The total spin of the ground state of a Heisenberg magnet on a tree of nine sites

Site i has spin sᵢ and spin vector Sᵢ (ħ = 1). How large can the total spin of a ground state be, and how much does a larger spin cost?
  (a) H = 4S₁·S₂ + 3S₂·S₃ + 2S₃·S₄ + 4S₃·S₅ + 2S₅·S₆ + 2S₅·S₇ + 3S₆·S₈ + 3S₇·S₉, with all spins 1/2
  (b) H = 3S₁·S₂ + 3S₂·S₃ + 4S₃·S₄ + 4S₃·S₅ + S₅·S₆ + S₅·S₇ + 4S₆·S₈ + 4S₇·S₉, with all spins 1/2

Bounds are rounded outwards (lower ones down, upper ones up). Percentages come from the rounded numbers as printed.

(a) First take a + 3b − c, where a = (1,2)(3,4)(6,8)(7,9), b = (1,2)(3,5)(6,8)(7,9), c = (1,5)(2,3)(6,8)(7,9) are products of singlets (↑↓ − ↓↑)/√2, with the free spin up. Between two of them, Sᵢ·Sⱼ is −3/4 or 3/4 times the overlap if their bonds link i to j in an odd or even number of steps, and otherwise 0. So
  ⟨a|H|a⟩ = (3/4)(−4 − 2 − 3 − 3) = −9
  ⟨a|b⟩ = 1/2, ⟨a|H|b⟩ = (3/8)(−4 − 2 − 4 − 3 − 3) = −6
  ⟨a|c⟩ = −1/4, ⟨a|H|c⟩ = (−3/16)(−4 − 3 − 2 − 4 − 3 − 3) = 57/16
  ⟨b|H|b⟩ = (3/4)(−4 − 4 − 3 − 3) = −21/2
  ⟨b|c⟩ = −1/2, ⟨b|H|c⟩ = (−3/8)(−4 − 3 − 4 − 3 − 3) = 51/8
  ⟨c|H|c⟩ = (3/4)(−3 − 3 − 3) = −27/4
and ⟨H⟩ = [−9 + 6·(−6) − 2·(57/16) + 9·(−21/2) − 6·(51/8) − 27/4]/[1 + 6·(1/2) − 2·(−1/4) + 9 − 6·(−1/2) + 1] = −10.95.

If the spins of two groups of sites add up to p ≥ q, the scalar product of their spin vectors is at least −q(p + 1). Two groups of sites whose spins add up to p and q have, at total spin S, a scalar product of at least [S(S+1) − p(p+1) − q(q+1)]/2. When a block's field μ equals one of its allowed values of S, S(S+1)/2 − μS is least there. A multiplet of spin 3/2 or more has a member with Σᵢ Sᵢᶻ ≥ 3/2. On it, write H as the sum of the left sides in
  (9/4)[S₁·S₂ − (S₁ + S₂)ᶻ] ≥ (9/4)[(2 − 2·(3/4))/2 − 1] = −27/16
  (9/4)[S₆·S₈ − (S₆ + S₈)ᶻ] ≥ −27/16
  (9/4)[S₇·S₉ − (S₇ + S₉)ᶻ] ≥ −27/16
  (7/4)S₂·(S₁ + S₃) ≥ −(7/4)·(1/2)·2 = −7/4
  (3/4)S₃·(S₂ + S₅) ≥ −(3/4)·(1/2)·2 = −3/4
  (3/2)[S₃·(S₄ + S₅) − (3/2)(S₃ + S₄ + S₅)ᶻ] ≥ (3/2)[(15/4 − 3/4 − 2)/2 − 9/4] = −21/8
  (1/2)S₃·(S₂ + S₄ + S₅) ≥ −(1/2)·(1/2)·(5/2) = −5/8
  (5/4)S₅·(S₃ + S₆ + S₇) ≥ −(5/4)·(1/2)·(5/2) = −25/16
  (3/4)S₆·(S₅ + S₈) ≥ −3/4
  (3/4)S₇·(S₅ + S₉) ≥ −3/4
  (9/4)Σᵢ Sᵢᶻ ≥ 27/8
The shared terms add up: 9/4 + 7/4 = 4 for S₁·S₂; −9/4 + 9/4 = 0 for S₁ᶻ, S₂ᶻ, S₆ᶻ, S₈ᶻ, S₇ᶻ, S₉ᶻ; 9/4 + 3/4 = 3 for S₆·S₈, S₇·S₉; 7/4 + 3/4 + 1/2 = 3 for S₂·S₃; 3/4 + 3/2 + 1/2 + 5/4 = 4 for S₃·S₅; 3/2 + 1/2 = 2 for S₃·S₄; −(3/2)·(3/2) + 9/4 = 0 for S₃ᶻ, S₄ᶻ, S₅ᶻ; 5/4 + 3/4 = 2 for S₅·S₆, S₅·S₇. So its energy is at least −21/2 = −10.5.

Every ground state therefore has spin 1/2, and reaching spin 3/2 costs at least −21/2 + 219/20 = 0.45. Numerically (uncertified) the two energies are −11.279 and −8.680, so that is 17% of the true cost.

(b) First take 3a + 3b − c, where a = (1,2)(3,4)(6,8)(7,9), b = (1,2)(3,5)(6,8)(7,9), c = (1,4)(2,3)(6,8)(7,9). So
  ⟨a|H|a⟩ = (3/4)(−3 − 4 − 4 − 4) = −45/4
  ⟨a|b⟩ = 1/2, ⟨a|H|b⟩ = (3/8)(−3 − 4 − 4 − 4 − 4) = −57/8
  ⟨a|c⟩ = −1/2, ⟨a|H|c⟩ = (−3/8)(−3 − 3 − 4 − 4 − 4) = 27/4
  ⟨b|H|b⟩ = (3/4)(−3 − 4 − 4 − 4) = −45/4
  ⟨b|c⟩ = −1/4, ⟨b|H|c⟩ = (−3/16)(−3 − 3 − 4 − 4 − 4 − 4) = 33/8
  ⟨c|H|c⟩ = (3/4)(−3 − 4 − 4) = −33/4
and ⟨H⟩ = [9·(−45/4) + 18·(−57/8) − 6·(27/4) + 9·(−45/4) − 6·(33/8) − 33/4]/[9 + 18·(1/2) − 6·(−1/2) + 9 − 6·(−1/4) + 1] = −1617/130 ≤ −12.4384.

A multiplet of spin 3/2 or more has a member with Σᵢ Sᵢᶻ ≥ 3/2. On it, write H as the sum of the left sides in
  3[S₁·S₂ − (S₁ + S₂)ᶻ] ≥ 3[(2 − 2·(3/4))/2 − 1] = −9/4
  S₂·S₃ ≥ −(1/2)·(3/2) = −3/4
  3[S₆·S₈ − (S₆ + S₈)ᶻ] ≥ −9/4
  3[S₇·S₉ − (S₇ + S₉)ᶻ] ≥ −9/4
  2[S₃·(S₄ + S₅) − (3/2)(S₃ + S₄ + S₅)ᶻ] ≥ 2[(15/4 − 3/4 − 2)/2 − 9/4] = −7/2
  2S₃·(S₂ + S₄ + S₅) ≥ −2·(1/2)·(5/2) = −5/2
  S₆·(S₅ + S₈) ≥ −(1/2)·2 = −1
  S₇·(S₅ + S₉) ≥ −1
  3Σᵢ Sᵢᶻ ≥ 9/2
Here −3 + 3 = 0 for S₁ᶻ, S₂ᶻ, S₆ᶻ, S₈ᶻ, S₇ᶻ, S₉ᶻ; 1 + 2 = 3 for S₂·S₃; 3 + 1 = 4 for S₆·S₈, S₇·S₉; 2 + 2 = 4 for S₃·S₄, S₃·S₅; −2·(3/2) + 3 = 0 for S₃ᶻ, S₄ᶻ, S₅ᶻ. So its energy is at least −11.

Every ground state therefore has spin 1/2, and reaching spin 3/2 costs at least −11 + 1617/130 = 187/130 ≥ 1.4384. Numerically the two energies are −12.589 and −10.081, so that is 57% of the true cost.